A two-dimensional donor in a disc with a magnetic field: Temple and Lehmann bounds

In effective atomic units, H = ½(−i∇ + A)² − 1/r acts in the 2D continuum region r < 1.5, with ψ = 0 at r = 1.5. The vector potential A_φ = r describes a uniform field B = 2. States go as e^(imφ). Enclose E, the lowest level with m = −1. Levels are counted within that sector.

Bounds, including intermediate ones, are rounded outwards (lower ones down, upper ones up). Gaps and percentages come from the printed numbers.

If E < ρ ≤ E₂, the second level, then (H − E)(H − ρ) ≥ 0. That gives Temple's E ≥ ⟨H⟩ − variance/(ρ − ⟨H⟩) whenever ⟨H⟩ < ρ. Here ½(m/r + A_φ)² = 0.5/r² − 1 + ½r². The terms −1 + ½r² are at least −1. Removing the wall at r = 1.5 lowers every level, to the Coulomb level n = 1 + 3/2 = 5/2, so E₂ ≥ −1²/(2·2.5²) − 1 = −1.080. A share 0.14 of the kinetic energy holds −1/r above its level n = 3/2, −(2/9)/0.14. The other 0.86 sees the empty cavity, whose second level exceeds 10.93, so E₂ ≥ 0.86·10.93 − (2/9)/0.14 − 1 ≥ 6.812. The tangent 1/r ≤ (7/32)/r² + 8/7 turns the empty cavity's Bessel order 1 into 3/4. That function's second positive zero exceeds 6.652, so E₂ ≥ 6.652²/4.5 − 8/7 − 1 ≥ 7.690. Rounding down, take ρ = 7.6.

Put r = 1.5x and write the radial function as r f(x). On 0 < x < 1,
  Hf = [−16x f″ − 48f′ − (48 + 72x − 81x³)f]/(72x).
The measure is x³ dx, and f needs f(1) = 0. The first three basis functions are
  f₁ = 1 − x,  Hf₁ = −1/3 + x + (9/8)x² − (9/8)x³
  f₂ = x − x²,  Hf₂ = −(2/3)/x + 10/9 − (1/3)x + x² + (9/8)x³ − (9/8)x⁴
  f₃ = x² − x³,  Hf₃ = −16/9 + (8/3)x − (1/3)x² + x³ + (9/8)x⁴ − (9/8)x⁵
i, j | ⟨fᵢ, fⱼ⟩ | ⟨fᵢ, Hfⱼ⟩ | ⟨Hfᵢ, Hfⱼ⟩
1, 1 | 1/60 | 157/6720 | 14023/161280
1, 2 | 1/105 | 173/10080 | 77293/665280
2, 2 | 1/168 | 1013/60480 | 157373/887040
1, 3 | 1/168 | 263/20160 | 115309/887040
2, 3 | 1/252 | 1201/83160 | 2095517/10378368
3, 3 | 1/360 | 4483/332640 | 25283501/103783680

Alone, f₁ has ⟨H⟩ = 157/112 ≈ 1.402 and variance 3.252. Subtracting 3.252/6.198 ≈ 0.525 gives E ≥ 0.877.
The 2×2 secular equation 3456ε² − 37112ε + 39325 = 0 has roots 1.1920 and 9.5465 (rounded up), so E ≤ 1.1920. Lehmann's vector, which maximizes the Temple bound, is near
  f = 5f₁ − 3f₂ = 5 − 8x + 3x²,
  Hf = 2/x − 5 + 6x + (21/8)x² − 9x³ + (27/8)x⁴,
with ⟨H⟩ = 739/620 ≈ 1.1919 and variance 0.1238. Subtracting 0.1238/6.408 ≈ 0.0193 gives E ≥ 1.1726.
The 3×3 secular equation ε³ − 34.2273ε² + 253.166ε − 254.253 ≈ 0 has roots 1.1887, 8.8386 and 24.201 (rounded up), so E ≤ 1.1887. Lehmann's vector is near
  f = 6f₁ − f₂ − 2f₃ = 6 − 7x − x² + 2x³,
  Hf = (2/3)/x + 4/9 + x + (77/12)x² − (79/8)x³ − (9/8)x⁴ + (9/4)x⁵,
with ⟨H⟩ = 299675/250008 ≈ 1.1987 and variance 0.09506. Subtracting 0.09506/6.401 ≈ 0.0149 gives E ≥ 1.1838.

More polynomials close the gap, which is given relative to Δ = E₂ − E ≈ 7.35:
functions | Ritz upper | Temple with Ritz's vector | Lehmann lower | gap/Δ | seconds
1 | 1.41 | 0.87 | 0.87 | 0.073 | 0.001
2 | 1.192 | 1.172 | 1.172 | 0.0027 | 0.002
3 | 1.1887 | 1.1750 | 1.1838 | 6.7e-4 | 0.003
4 | 1.187461 | 1.187419 | 1.187437 | 3.3e-6 | 0.004
6 | 1.187458757 | 1.187458518 | 1.187458661 | 1.3e-8 | 0.007

The lower bound that each floor gives, with three functions (the last is min Hψ/ψ for a polynomial with one node):
floor | ρ | Lehmann
free atom | −1.08 | no bound
shared kinetic energy | 6.812 | 1.18192
inverse-square tangent | 7.69 | 1.18411
local energy | 8.53 | 1.18654
At ρ = 7.6, raising the lower bound from 1.1838 to 1.187458661 closes 75% of the 3-function gap.

Local-energy bounds on the lowest level at five values of m:
m | lower | upper
1 | 3.1874 | 3.1875
0 | −1.7697 | −1.7696
−1 | 1.1874 | 1.1875
−2 | 3.1427 | 3.1428
−3 | 5.5072 | 5.5073
So E lies above the lowest level of m = 0, and below every level of m = 1, −2 and −3.